A moment bootstrap for the site-dependent Hubbard model on the chain at n = 3/4

Spin-½ electrons move on an infinite one-dimensional lattice with sites A and B in each cell. Each cell's bonds, with the far end's cell offset in brackets, are A–B, B–A(1). Each site has two bonds.

  H = −Σ_bonds t T_ij + Σ_sites U d_i,

with T_ij = Σ_σ (c†_iσ c_jσ + h.c.), n_i = n_i↑ + n_i↓ and d_i = n_i↑ n_i↓. Here t = 1; U = 0 on A; U = 6 on B. There are n = 3/4 electrons per site, or 3/2 per cell, and e is the ground-state energy per site. Which families of operators raise the lower bound on e most?

Bounds on e are rounded outwards (lower ones down, upper ones up). Gaps and percentages come from the rounded bounds.

For any operators O_a, the matrix ⟨O_a† O_b⟩ is positive semidefinite. The expectation values (moments) of a ground state averaged over the symmetries of H obey this. So the least energy of all symmetric moments that do, and that have the given density, is a lower bound, which a sum of squares certifies. Sites are named by position, so B1 is site B of cell 1. The equations of motion
  [c↑(A1), H] = −[c↑(B0) + c↑(B1)],
  [c↑(B0), H] = −[c↑(A0) + c↑(A1)] + 6 n↓(B0) c↑(B0)
suggest which O to try.

Positive density matrices on single bonds, kept throughout, give e ≥ −1.32288. At that optimum the amplitudes g = ⟨c†_i↑ c_j↑⟩ around site A have Σg² = 2 × 0.350² ≈ 0.245, within Pauli's limit ⟨n↑⟩(1 − ⟨n↑⟩) = 0.463 × 0.537 ≈ 0.249. Operators are taken from windows: those of radius 0 to 6, counted in bonds, around the sites A0 B0 hold 2, 4, 6, 8, 10, 12 and 14 sites. Taking as O every c_i and c†_i in the largest window gives −1.17706. That optimum has Σg² = 2 × 0.295² ≈ 0.174. The site is empty, spin up, spin down or doubly occupied with probabilities 0.353, 0.2395, 0.2395 and 0.168, for which Cauchy–Schwarz allows 0.2395(√0.353 + √0.168)² ≈ 0.241. Adding b_iσ = (2n_i,−σ − 1)c_iσ gives −1.07658. With windows of radius 0, 1, 2, 3, 5 and 6 this bound is −1.32288, −1.12917, −1.09593, −1.08416, −1.07748 and −1.07658.

Upper bounds come from trial states. Uncorrelated sites, filled at random so as to minimize just the on-site terms, have energy 0. A Hartree–Fock state with no appreciable local spins and about equal densities on equivalent sites gives e ≤ −0.93207. Matrix-product states of bond dimension 16, 40 and 100 give e ≤ −1.00257, −1.00653 and −1.00733. A gap is the distance from a lower bound to −1.00733, relative to the energy 1.00733 gained over the uncorrelated sites.

Each round now tries every remaining family and keeps the best. One-site operators fill the window of radius 5, and the others that of radius 4, which has 9 bonds. Here a pair i, j is a bond; a triple i, j, k is any three connected sites; l is two bonds from i; ñ_i = n_i − 1; S is the spin. Adjoints and all spin components are included. The 3-site ρ is the density matrix of the sites A0 B0 A1 and B0 A1 B1. A ground state also has ⟨[H, O]⟩ = 0, which is tried for number-conserving O of low degree whose equation needs no new moments. Trials above a size limit were skipped. Each entry is the rise of the rounded lower bound, in percent of the distance 0.06925 from −1.07658 to the upper bound, and 0 stands for anything under 0.05.
family | new moments at first | round 1 | round 2 | round 3 | round 4 | round 5
{n_i, n_i², S_i, c†_i c_j} | 165 | 29.4 | 0.1 | 0.3 | 0 | 0
{c_i c_i, c_i c_j} | 57 | 1.2 | 0 | 0.1 | 0 | 0.1
ñ_i c_j | 122 | 46.2 | 2.7 | 3.3 | kept | kept
S_i c_j | 156 | 74.3 | kept | kept | kept | kept
c†_i c_j c_j | 122 | 17.0 | 1.6 | 2.5 | not tried | not tried
S_i S_j | 34 | 0 | 0 | 0 | 0 | 0
ñ_i ñ_j | 14 | 0 | 0 | 0 | 0 | 0
S_i b_j | 156 | 12.9 | 1.6 | 1.1 | not tried | not tried
c†_i c_j c_k | 544 | 19.1 | 5.8 | kept | kept | kept
c_i c_j c_k | 62 | 0 | 0 | 0.4 | 0.1 | 0
c†_i c_l | 44 | 0 | 0 | 0 | 0 | 0
S_i c_l | 144 | 4.5 | 5.6 | 2.8 | not tried | not tried
3-site ρ | 94 | 55.2 | 3.6 | 2.2 | 0.3 | 0.1
⟨[H, O]⟩ = 0 | 0 | 23.3 | 3.5 | 2.7 | 1.9 | kept
Most of what 3-site ρ offered in round 1 is also supplied by S_i c_j. Most of what ñ_i c_j offered in round 1 is also supplied by S_i c_j.

In the ladder each row adds to those above it. The last columns are some uncertified means at one optimum. Sums and limits use their unrounded values.
added | moments | largest matrix | seconds for this solve alone | lower bound | gap | d_i on B | T_ij | S_i·S_j | Σg² | its Cauchy–Schwarz limit
bonds only | 14 | 4 | <0.1 | −1.32288 | 31% | 0.025 | 1.399 | −0.205 | 0.245 | 0.248
c_i | 32 | 14 | <0.1 | −1.17706 | 17% | 0.001 | 1.181 | −0.248 | 0.174 | 0.241
b_i | 74 | 28 | <0.1 | −1.07658 | 6.9% | 0.005 | 1.090 | −0.153 | 0.149 | 0.248
S_i c_j | 230 | 46 | 0.1 | −1.02514 | 1.8% | 0.020 | 1.085 | −0.149 | 0.147 | 0.248
c†_i c_j c_k | 1006 | 94 | 2 | −1.02110 | 1.4% | 0.020 | 1.082 | −0.146 | 0.146 | 0.249
ñ_i c_j | 1317 | 112 | 4 | −1.01881 | 1.1% | 0.020 | 1.080 | −0.144 | 0.146 | 0.249
⟨[H, O]⟩ = 0 | 1317 | 112 | 5 | −1.01750 | 1.0% | 0.021 | 1.080 | −0.145 | 0.146 | 0.249
3-site ρ | 1363 | 112 | 4 | −1.01740 | 1.0% | 0.021 | 1.080 | −0.145 | 0.146 | 0.249
A spin with two neighbours has Σ_j S_i·S_j ≥ −1. In the row 'c_i', site A holds a spin with probability 0.479, which allows −0.479, yet the sum is −0.496. The later rows respect this to 0.01 at that site.

From the bound −1.01740 after round 5, leaving out c_i costs 0.02519; b_i costs 0.00487; S_i c_j costs 0.00412; c†_i c_j c_k costs 0.00221; ⟨[H, O]⟩ = 0 costs 0.00122; ñ_i c_j costs 0.00076; 3-site ρ costs 0.00010.

The gap 0.01007 of the best bound splits among the terms of H by the difference of their uncertified means:
term | coefficient per site | mean in the bound | in the best trial state | part of the gap
d_i on B | 3 | 0.02083 | 0.02049 | −0.0010
T_ij | −1 | 1.07989 | 1.06880 | 0.0111

Result: −1.01740 ≤ e ≤ −1.00733, a gap of 1.0%. The best mean-field energy found, −0.93207, is too high by 0.07526 to 0.08533.